Is there a complete gap above band 2 of a rectangular lattice with plane group p2mg?

An atom in the infinite continuum has H = −∇² + V with

V = −1.5 cos y + 1.5 sin x sin y − 0.8 cos 2y.

The coordinates are the phases bᵢ·r of the cell's reciprocal basis, so ∇² = ∂x² + 0.75∂y², with energies in units of ħ²b₁²/2m. Reciprocal vectors G = (h, j) have integer entries, and |G|² = h² + 0.75j². Bound Δ = min E₃(k) − max E₂(k), over the whole Brillouin zone of the primitive cell.

Bounds are rounded outwards (lower ones down, upper ones up), and squared distances are rounded up. Percentages and bounds on Δ come from the printed numbers, unless marked “before rounding” or “by slope”.

Term by term V ≥ −(1.5×1 + 1.5×1 + 0.8×1) = −3.8, and subdividing the cell proves V ≥ v = −2.54.

Symmetry and time reversal leave 1/4 of the zone, a quadrilateral with corners Γ = (0, 0), Y = (0, 1/2), X = (1/2, 0) and S = (1/2, 1/2), where |k|² ≤ 7/16. Plane waves up to a cutoff give upper bounds. On the rest H(k) ≥ d(G) = (|G| − |k|max)² − 2.54. If every d exceeds 0.7, subtracting Σ V|G⟩⟨G|V/(d − 0.7) over them (Schur) gives a lower matrix, whose levels below 0.7 are lower bounds at every k. Where a coarse search puts the edges, the two matrices give:

G² up to | waves | least d | E₂ at Γ | E₃ at Γ
3 | 11 | (√4 − 0.661)² − 2.54 ≈ −0.7 | ≤ −0.282, no lower bound | ≤ 0.101, no lower bound
6.75 | 23 | (√7 − 0.661)² − 2.54 ≈ 1.4 | [−0.573, −0.394] | [−0.430, −0.123]
13 | 51 | (√15.75 − 0.661)² − 2.54 ≈ 8.4 | [−0.41147, −0.41122] | [−0.15915, −0.15878]
27 | 95 | (√27.75 − 0.661)² − 2.54 ≈ 18.7 | [−0.411347, −0.411345] | [−0.158967, −0.158964]

With 95 waves, the symmetry points and corners show that Δ ≤ −0.158 + 0.412 = 0.254:

k | levels for V = 0 | lower bands, roughly | E₂ | E₃
Γ | 0, 3/4 (×2) | −1.23 | [−0.412, −0.411] | [−0.159, −0.158]
Y | 3/16 (×2), 19/16 (×4) | −1.23 | [−0.416, −0.415] | [−0.158, −0.157]
X | 1/4 (×2), 1 (×4) | −0.99 | [−0.992, −0.991] | [0.627, 0.628]
S | 7/16 (×4) | −0.99 | [−0.990, −0.989] | [0.579, 0.580]

In between, use that H(k) − |k|² is affine in k. Cut the domain into six cells and freeze the two lowest states of each centre. Their top Ritz value is at least E₂ and convex in k, so the corners prove E₂ ≤ −0.313:

corners | top Ritz value there
Γ, Y, (1/4, 1/4) | −0.313, −0.317, −0.655
Γ, (1/4, 0), (1/4, 1/4) | −0.322, −0.693, −0.676
(1/4, 0), X, (1/4, 1/4) | −0.696, −0.975, −0.680
(1/4, 1/4), Y, (1/4, 1/2) | −0.675, −0.325, −0.692
(1/4, 1/4), (1/4, 1/2), S | −0.680, −0.696, −0.973
(1/4, 1/4), X, S | −0.698, −0.933, −0.931

For E₃, cut the domain afresh, and in each cell add to the lower matrix a large multiple of the projector on the centre's two lowest states. That has rank two, so the least eigenvalue μ is still at most E₃. For any point c, μ − |k − c|² is concave in k, so its least value at the corners bounds the whole cell. With rounded entries this gives E₃ ≥ −0.254:

corners | μ there | c | squared distance to c | least difference
Γ, Y, (1/4, 1/4) | −0.207, −0.206, 0.148 | (0, 0.25) | 0.047, 0.047, 0.063 | −0.254
Γ, (1/4, 0), (1/4, 1/4) | −0.240, 0.198, 0.188 | Γ | 0, 0.063, 0.110 | −0.240
(1/4, 0), X, (1/4, 1/4) | 0.201, 0.615, 0.189 | (0.25, 0.16) | 0.020, 0.082, 0.007 | 0.181
(1/4, 1/4), Y, (1/4, 1/2) | 0.186, −0.239, 0.183 | Y | 0.110, 0, 0.063 | −0.239
(1/4, 1/4), (1/4, 1/2), S | 0.190, 0.186, 0.566 | (0.25, 0.39) | 0.015, 0.010, 0.072 | 0.175
(1/4, 1/4), X, S | 0.192, 0.589, 0.539 | (1/4, 1/4) | 0, 0.110, 0.110 | 0.192

Conversely, E₂ ≥ −0.4113462 at Γ and E₃ ≤ −0.1589645 there too, so Δ ≤ 0.2523817. The slack is the distance to that, as a share of its size. Now bisect the worst cell repeatedly, each half keeping its parent's bound if that is better. Here the corner values and distances aren't rounded. For comparison, the last column uses only that √(E + 2.54) has slope at most 1 in k, with at least as many cells.

cells | max E₂ ≤ | min E₃ ≥ | Δ ≥ | slack | time | Δ ≥, by slope
2 + 2 | −0.241 | −0.289 | −0.048 | 119% | 14 ms | −1.547
6 + 6 | −0.313 | −0.253 | 0.060 | 76% | 53 ms | −0.700
24 + 24 | −0.382 | −0.188 | 0.194 | 23% | 0.2 s | −0.154
100 + 100 | −0.4099 | −0.1606 | 0.2493 | 1.2% | 1.2 s | 0.119
400 + 400 | −0.4113458 | −0.1589681 | 0.2523777 | 0.0016% | 4.9 s | 0.205

So 0.2523777 ≤ Δ ≤ 0.2523817, and the gap is complete. Before rounding, the cutoff's uncertainty in the two levels behind the upper bound makes up 45% of this interval. Discarding the cells whose bounds rule them out puts the maximum within 0.0056 of Γ and the minimum within 0.038 of Γ, up to symmetry.

The same proof at other depths gives:

V scaled by | max E₂ | min E₃ | Δ
0.25 | [0.681, 0.682] | [0.513, 0.515] | [−0.169, −0.166]
0.5 | [0.395, 0.396] | [0.547, 0.548] | [0.151, 0.153]
0.75 | [0.015, 0.016] | [0.243, 0.244] | [0.227, 0.229]
1 | [−0.4113462, −0.4113458] | [−0.1589681, −0.1589645] | [0.2523777, 0.2523817]

The gap opens between 0.25 and 0.5 times this depth.